Quantum Max Cut on a graph with 10 vertices and 16 edges

On 10 qubits, hᵢⱼ = (1 − SWAPᵢⱼ)/2 projects on a singlet. Bound the top eigenvalue λ of Σ hᵢⱼ over the 16 edges 1–2, 1–3, 1–10, 2–3, 2–6, 3–4, 3–9, 4–5, 4–6, 5–6, 5–8, 6–7, 7–8, 7–10, 8–9, 9–10.

Bounds are rounded outwards (lower ones down, upper ones up). Percentages come from the printed bounds, and the share of λ that the matching achieves is rounded down.

Any state's score bounds λ from below. A maximum cut, {1,2,4,5,7,9} | {3,6,8,10}, misses 1–2, 4–5, and scores 14/2 as a product state. Singlets on the matching 1–2, 3–9, 4–6, 5–8, 7–10 leave 1/4 on the other edges, and score 5 + 11/4 = 7.75.

From above, a star of d edges has Σh ≤ (d+1)/2, so the positive parts of 2⟨h⟩ − 1 form a fractional matching. Its dual, yᵢ + yⱼ ≥ 1 with y = 1/2 on every vertex, gives λ ≤ (16 + 5)/2 = 10.5.

Squares of Hermitian operators are nonnegative, and expand by h² = h and {hᵢⱼ, hᵢₖ} = (hᵢⱼ + hᵢₖ − hⱼₖ)/2. Images are under (1 5)(2 4)(3 6)(7 9)(8 10).
  (3 − 2(h₂,₆ + h₆,₇))² = 9 − 6(h₂,₆ + h₆,₇) − 2h₂,₇, weight 1, 2 images
  (2 − (h₁,₁₀ + h₇,₁₀ + h₉,₁₀))² = 4 − 2(h₁,₁₀ + h₇,₁₀ + h₉,₁₀) − 0.5(h₁,₇ + h₁,₉ + h₇,₉), weight 3, 2 images
  (3 − 2(h₁,₂ + h₁,₃ + h₂,₃))² = 9 − 6(h₁,₂ + h₁,₃ + h₂,₃), weight 1, 2 images
The weighted sum is ≥ 0, with constant 2×9 + 2×3×4 + 2×9 = 60. Dropping non-edges, each coefficient of −h should reach 6:
  1–2, 4–5: 6
  1–3, 5–6: 6
  1–10, 5–8: 3×2 = 6
  2–3, 4–6: 6
  2–6, 3–4: 6
  3–9, 6–7: 6
  7–8, 9–10: 3×2 = 6
  7–10, 8–9: 3×2 = 6
So λ ≤ 60/6 = 10.

Diagonalization certifies 8.95560 ≤ λ ≤ 8.95561. Measured from the lower end, the stars are 17% off and these squares 12%. At level k of a hierarchy, a semidefinite program finds the best sum of squares of degree-k polynomials in Paulis or swaps:
  Pauli level 1 (25 moments): λ ≤ 13.0930, 46% off
  swap level 1 (355 moments): λ ≤ 9.3071, 3.9% off
  Pauli level 2 (355 moments, 0.2 s): λ ≤ 9.1047, 1.7% off
  swap level 1 plus products of two edges (1447 moments, 4 s): λ ≤ 8.95561, <0.001% off

Uncertified ⟨h⟩ at swap level 1 (in brackets, the top eigenstate), for one edge of each symmetry class: 0.56 (0.58) on 1–2, 0.50 (0.57) on 1–3, 0.61 (0.48) on 1–10, 0.39 (0.25) on 2–3, 0.70 (0.71) on 2–6, 0.59 (0.55) on 3–9, 0.68 (0.75) on 7–8, 0.62 (0.59) on 7–10.

Total spin 5 scores 0. For each lower total spin S, the top eigenvalue, and its bound from swap level 1 with ⟨hS²⟩ = S(S+1)⟨h⟩ imposed:
  S = 4, irrep [9,1], dimension 10 − 1 = 9: x/2 ≈ 3.043, where x³ − 11x² + 35x − 31 = 0; bound 3.072
  S = 3, irrep [8,2], dimension 45 − 10 = 35: 5.684; bound 5.847
  S = 2, irrep [7,3], dimension 120 − 45 = 75: 7.586; bound 7.825
  S = 1, irrep [6,4], dimension 210 − 120 = 90: 8.882; bound 9.052
  S = 0, irrep [5,5], dimension 252 − 210 = 42: 8.956; bound 9.242
Only S = 0 and 1 have bounds reaching λ.

By the printed squares alone, the matching achieves 7.75/10 ≥ 77.5% of λ.